A local average in the lattice gas on the hyperkagome lattice with two types of bond

The infinite hyperkagome lattice has sites A to F in each cell (x,y,z). With a bare letter meaning cell 0, the bonds of type 1 are the translates of A–B(1,0,0), A–C, A–D, A–F(0,0,−1), B–C, B–E, B–F(−1,0,−1), C–D and C–E; those of type 2 are the translates of D–E(0,−1,0), D–F and E–F(0,1,0). Each site holds n = 0 or 1 particles. The Boltzmann weight has a factor (1/3)^(nᵢnⱼ) for each bond of type 1, 5^(nᵢnⱼ) for each bond of type 2 and 2^nᵢ for each site. Bound ⟨nᵢ⟩ on site E, averaged over the lattice's symmetries, in any periodic Gibbs state.

Bounds are rounded outwards (lower ones down, upper ones up), and the gaps between them come from the printed numbers.

Averaging over lattice symmetries keeps a state Gibbs. In a Gibbs state any finite set of free sites has Boltzmann probabilities given its boundary (the Dobrushin–Lanford–Ruelle equations), but the boundary's distribution is unknown. So any quantity's average lies between its least and greatest conditional mean, and terms that average to zero by symmetry may be added to it first. The tables give these conditional means, with one boundary state for each distinct row of means, and in each ⟨X⟩ is the wanted average.

Let site 0 = D be free, with the boundary 1 = A, 2 = C, 3 = E(0,−1,0), 4 = F. Take X = n₀ and Y = (n₃ + n₄)/2. By symmetry ⟨X⟩ = ⟨Y⟩.
boundary | odds 0:1 | X | Y | X + 2(X − Y) | X + (1/6)(X − Y)
0000 | 1:2 | 2/3 | 0 | 2.000 | 0.778
0001 | 1:10 | 10/11 | 1/2 | 1.727 | 43/44
0011 | 1:50 | 50/51 | 1 | 0.941 | 0.977
0100 | 3:2 | 2/5 | 0 | 1.200 | 0.467
0101 | 3:10 | 10/13 | 1/2 | 1.308 | 0.814
0111 | 3:50 | 50/53 | 1 | 0.830 | 0.934
1100 | 9:2 | 2/11 | 0 | 0.545 | 0.212
1101 | 9:10 | 10/19 | 1/2 | 0.579 | 0.531
1111 | 9:50 | 50/59 | 1 | 32/59 | 0.822
X + 2(X − Y) is least at 1111, so ⟨X⟩ ≥ 32/59. X + (1/6)(X − Y) is greatest at 0001, so ⟨X⟩ ≤ 43/44.

Let sites 0 = A and 1 = D be free, with the boundary 2 = B(1,0,0), 3 = C, 4 = F(0,0,−1), 5 = E(0,−1,0), 6 = F. Take X = n₁, Y = (n₄ + n₅ + n₆)/3, V = n₀ and W = n₃. By symmetry ⟨X⟩ = ⟨Y⟩ and ⟨V⟩ = ⟨W⟩.
boundary | odds 00:01:10:11 | X | Y | V | W | X + (16/11)(X − Y) − (21/43)(V − W) | X + (1/39)(X − Y) − (1/29)(V − W)
00000 | 3:6:6:4 | 10/19 | 0 | 10/19 | 0 | 1.035 | 0.522
00001 | 3:30:6:20 | 50/59 | 1/3 | 26/59 | 0 | 1.380 | 0.845
00011 | 3:150:6:100 | 250/259 | 2/3 | 106/259 | 0 | 1.200 | 0.959
00100 | 9:18:6:4 | 22/37 | 1/3 | 10/37 | 0 | 0.843 | 0.592
00101 | 9:90:6:20 | 22/25 | 2/3 | 26/125 | 0 | 1.089 | 0.878
00111 | 9:450:6:100 | 110/113 | 1 | 106/565 | 0 | 0.843 | 0.966
01000 | 27:18:18:4 | 22/67 | 0 | 22/67 | 1 | 1.134 | 0.360
01001 | 27:90:18:20 | 22/31 | 1/3 | 38/155 | 1 | 1.626 | 0.745
01011 | 27:450:18:100 | 110/119 | 2/3 | 118/595 | 1 | 1.691 | 0.959
01100 | 81:54:18:4 | 58/157 | 1/3 | 22/157 | 1 | 0.84186 | 0.400
01101 | 81:270:18:20 | 290/389 | 2/3 | 38/389 | 1 | 1.301 | 0.779
01111 | 81:1350:18:100 | 0.936 | 1 | 0.076 | 1 | 1.294 | 0.966
10000 | 9:18:6:4 | 22/37 | 0 | 10/37 | 0 | 1.327 | 0.601
10001 | 9:90:6:20 | 22/25 | 1/3 | 26/125 | 0 | 1.574 | 0.887
10011 | 9:450:6:100 | 110/113 | 2/3 | 106/565 | 0 | 1.328 | 0.9748
10100 | 27:54:6:4 | 58/91 | 1/3 | 10/91 | 0 | 1.026 | 0.641
10101 | 27:270:6:20 | 290/323 | 2/3 | 26/323 | 0 | 1.195 | 0.901
10111 | 27:1350:6:100 | 0.9777 | 1 | 0.0715 | 0 | 0.910 | 0.9747
11000 | 81:54:18:4 | 58/157 | 0 | 22/157 | 1 | 1.327 | 0.409
11001 | 81:270:18:20 | 290/389 | 1/3 | 38/389 | 1 | 1.786 | 0.787
11011 | 81:1350:18:100 | 0.9361 | 2/3 | 0.0762 | 1 | 1.779 | 0.9749
11100 | 243:162:18:4 | 166/427 | 1/3 | 22/427 | 1 | 0.933 | 0.423
11101 | 243:810:18:20 | 0.7608 | 2/3 | 38/1091 | 1 | 1.369 | 0.796
11111 | 243:4050:18:100 | 0.941 | 1 | 0.027 | 1 | 1.330 | 0.973
X + (16/11)(X − Y) − (21/43)(V − W) is least at 01100, so ⟨X⟩ ≥ 0.8418. X + (1/39)(X − Y) − (1/29)(V − W) is greatest at 11011, so ⟨X⟩ ≤ 0.9749.

Let sites 0 = F(0,0,−1), 1 = A and 2 = D be free, with the boundary 3 = B(1,0,0), 4 = D(0,0,−1), 5 = E(0,−1,−1), 6 = C, 7 = E(0,−1,0), 8 = F. Take X = (n₀ + n₂)/2, Y = (n₄ + n₅ + n₇ + n₈)/4, V = n₁ and W = (n₃ + n₆)/2. By symmetry ⟨X⟩ = ⟨Y⟩ and ⟨V⟩ = ⟨W⟩.
boundary | X | Y | V | W | X + (4/3)(X − Y) − (1/15)(V − W) | X + (11/56)(X − Y) − (1/31)(V − W)
000000 | 74/131 | 0 | 50/131 | 0 | 1.293 | 0.664
000001 | 310/427 | 1/4 | 130/427 | 0 | 1.340 | 0.810
000011 | 0.7813 | 1/2 | 0.2779 | 0 | 1.138 | 0.828
000100 | 248/515 | 0 | 22/103 | 1/2 | 1.143 | 0.585
000101 | 0.679 | 1/4 | 0.153 | 1/2 | 1.274 | 0.774
000111 | 0.783 | 1/2 | 0.121 | 1/2 | 1.186 | 0.851
001001 | 0.87596 | 1/2 | 0.23686 | 0 | 1.361 | 0.942
001011 | 0.9258 | 3/4 | 0.2144 | 0 | 1.146 | 0.953
001100 | 0.6256 | 1/4 | 26/161 | 1/2 | 1.149 | 0.710
001101 | 712/871 | 1/2 | 38/335 | 1/2 | 1.266 | 0.892
001111 | 0.9158 | 3/4 | 0.0888 | 1/2 | 1.164 | 0.9616
011011 | 0.97323 | 1 | 0.19354 | 0 | 0.925 | 0.96173
011100 | 0.671718 | 1/2 | 0.144827 | 1/2 | 0.92435 | 0.717
011101 | 0.8607 | 3/4 | 0.1011 | 1/2 | 1.035 | 0.895
011111 | 0.9566 | 1 | 0.0789 | 1/2 | 0.927 | 0.9617
100100 | 0.377 | 0 | 0.107 | 1 | 0.939 | 0.480
100101 | 0.5677 | 1/4 | 0.0736 | 1 | 1.053 | 0.660
100111 | 0.663 | 1/2 | 0.057 | 1 | 0.943 | 0.725
101101 | 0.757 | 1/2 | 0.050 | 1 | 1.163 | 0.838
101111 | 0.8498 | 3/4 | 0.0386 | 1 | 1.047 | 0.900
111111 | 0.9405 | 1 | 0.0297 | 1 | 0.926 | 0.960
X + (4/3)(X − Y) − (1/15)(V − W) is least at 011100, so ⟨X⟩ ≥ 0.9243. X + (11/56)(X − Y) − (1/31)(V − W) is greatest at 011011, so ⟨X⟩ ≤ 0.9618.

Using every such identity gives a linear program for the boundary states' probabilities. Each row below adds one set of free sites, which replaces any that it contains. Gaps are relative to |⟨nᵢ⟩|, which is 0.957 at the last row's midpoint.
region added | unknowns | ⟨nᵢ⟩ ≥ | ⟨nᵢ⟩ ≤ | gap | time
each single site | 20 | 0.938 | 0.962 | 2.5% | 0.02 s
E(0,−1,0), D | 30 | 0.947 | 0.959 | 1.3% | 0.02 s
A, D | 52 | 0.9526 | 0.9588 | 0.65% | 0.03 s
A, B(1,0,0) | 72 | 0.9529 | 0.9588 | 0.62% | 0.05 s
E(0,−1,0), D, F | 68 | 0.9529 | 0.9588 | 0.62% | 0.04 s
F(0,0,−1), A, D | 72 | 0.9550 | 0.9587 | 0.39% | 0.04 s
D(0,0,−1), F(0,0,−1), A, D | 164 | 0.9554 | 0.9576 | 0.23% | 0.09 s
D(0,0,−1), F(0,0,−1), A, D, F | 172 | 0.9555 | 0.9576 | 0.22% | 0.09 s
E(0,−1,−1), D(0,0,−1), F(0,0,−1), E(0,−1,0), A, D | 668 | 0.95617 | 0.95691 | 0.077% | 2 s
E(0,−1,−1), D(0,0,−1), F(0,0,−1), E(0,−1,0), A, D, F | 548 | 0.95618 | 0.95691 | 0.076% | 1 s

In row 8, the range is [0.5135, 0.9712] from one region and its own symmetries alone, [0.9445, 0.9598] with identities between single sites and [0.9555, 0.9576] with those between pairs. The largest shifts, in total variation, that each neighbour alone can cause in a site's distribution sum to as much as 2×4/15 + 2×24/65 ≈ 1.27, so Dobrushin's criterion does not apply. With the weight (1/3)^(nᵢnⱼ) changed to w^(nᵢnⱼ), row 8 gives [0.9610, 0.9632] at w = 1/8, [0.9573, 0.9597] at w = 1/5, [0.9583, 0.9596] at w = 1/2 and [0.9637, 0.9642] at w = 2/3.